Testing six moments of two qubits

X, Y, Z are Pauli matrices. Does any state have these means?
  (a) ⟨X₁⟩ = 0.8, ⟨X₂⟩ = 1, ⟨X₁X₂⟩ = 0.8, ⟨X₁Z₂⟩ = 0, ⟨Z₁X₂⟩ = −0.6, ⟨Z₁Z₂⟩ = 0
  (b) ⟨X₁⟩ = −0.8, ⟨X₂⟩ = −1, ⟨X₁X₂⟩ = 0.8, ⟨X₁Z₂⟩ = 0, ⟨Z₁X₂⟩ = −0.7, ⟨Z₁Z₂⟩ = 0
  (c) ⟨X₁⟩ = 0.8, ⟨X₂⟩ = −0.8, ⟨X₁X₂⟩ = −1, ⟨X₁Z₂⟩ = 0, ⟨Z₁X₂⟩ = 0, ⟨Z₁Z₂⟩ = 0.6
  (d) ⟨X₁⟩ = 0, ⟨X₂⟩ = 0.1, ⟨X₁X₂⟩ = −0.4, ⟨X₁Z₂⟩ = 0.8, ⟨Z₁X₂⟩ = −0.8, ⟨Z₁Z₂⟩ = −0.6

(a) For A = x₁·Z₁ + x₂·iY₁ + x₃·X₂ + x₄·iY₁X₂ + x₅·iZ₁Y₂ with real x, every state has ⟨A†A⟩ = xᵀMx ≥ 0. Here Mᵢⱼ is the real part of ⟨Oᵢ†Oⱼ⟩, for the operators O in A:
  M₁₁ = 1; M₁₂ = ⟨X₁⟩; M₁₃ = ⟨Z₁X₂⟩; M₁₄ = ⟨X₁X₂⟩; M₁₅ = 0
  M₂₂ = 1; M₂₃ = 0; M₂₄ = ⟨X₂⟩; M₂₅ = 0
  M₃₃ = 1; M₃₄ = 0; M₃₅ = −⟨Z₁Z₂⟩
  M₄₄ = 1; M₄₅ = −⟨X₁Z₂⟩
  M₅₅ = 1
With the given numbers, M = [[1, 0.8, −0.6, 0.8, 0], [0.8, 1, 0, 1, 0], [−0.6, 0, 1, 0, 0], [0.8, 1, 0, 1, 0], [0, 0, 0, 0, 1]]. No principal 2 × 2 minor is negative. Completing squares,
  5xᵀMx = 5x₅² + (1/5)(−3x₁ + 5x₃)² + (1/5)(4x₁ + 5x₂ + 5x₄)².

No square has a negative coefficient, which proves nothing by itself. But the means are those of |↑↑⟩ + |↑↓⟩ + 2|↓↑⟩ + 2|↓↓⟩ (with Z = 1 on ↑), of squared norm 10.

(b) With the given numbers, M = [[1, −0.8, −0.7, 0.8, 0], [−0.8, 1, 0, −1, 0], [−0.7, 0, 1, 0, 0], [0.8, −1, 0, 1, 0], [0, 0, 0, 0, 1]]. Completing squares,
  10xᵀMx = 10x₅² + (1/10)(−7x₁ + 10x₃)² + (2/5)(−4x₁ + 5x₂ − 5x₄)² − (13/10)x₁².

The squared forms are independent, so a negative coefficient makes xᵀMx negative for some x, and no state has these means. For example, A = 2Z₁ + iY₁ + X₂ − iY₁X₂ demands 7 + 4⟨X₁⟩ + 4⟨Z₁X₂⟩ − 4⟨X₁X₂⟩ − 2⟨X₂⟩ ≥ 0, but 7 + 4·(−0.8) + 4·(−0.7) − 4·0.8 − 2·(−1) = −0.2.

(c) With the given numbers, M = [[1, 0.8, 0, −1, 0], [0.8, 1, 0, −0.8, 0], [0, 0, 1, 0, −0.6], [−1, −0.8, 0, 1, 0], [0, 0, −0.6, 0, 1]]. Completing squares,
  5xᵀMx = (1/5)(5x₃ − 3x₅)² + (16/5)x₅² + (1/5)(5x₁ + 4x₂ − 5x₄)² + (9/5)x₂².

The means pass, and are those of 2|↑↑⟩ − |↑↓⟩ + |↓↑⟩ − 2|↓↓⟩, of squared norm 10.

(d) With the given numbers, M = [[1, 0, −0.8, −0.4, 0], [0, 1, 0, 0.1, 0], [−0.8, 0, 1, 0, 0.6], [−0.4, 0.1, 0, 1, −0.8], [0, 0, 0.6, −0.8, 1]]. Completing squares,
  10xᵀMx = (1/10)(10x₂ + x₄)² + (2/5)(5x₁ − 4x₃ − 2x₄)² + (2/5)(3x₃ − 4x₄ + 5x₅)² + (1/190)(16x₃ + 19x₄)² − (128/95)x₃².

No state has these means: A = Z₁ + 2X₂ − iY₁X₂ − 2iZ₁Y₂ demands 10 + 4⟨Z₁X₂⟩ − 2⟨X₁X₂⟩ + 8⟨Z₁Z₂⟩ − 4⟨X₁Z₂⟩ ≥ 0, but 10 + 4·(−0.8) − 2·(−0.4) + 8·(−0.6) − 4·0.8 = −0.4.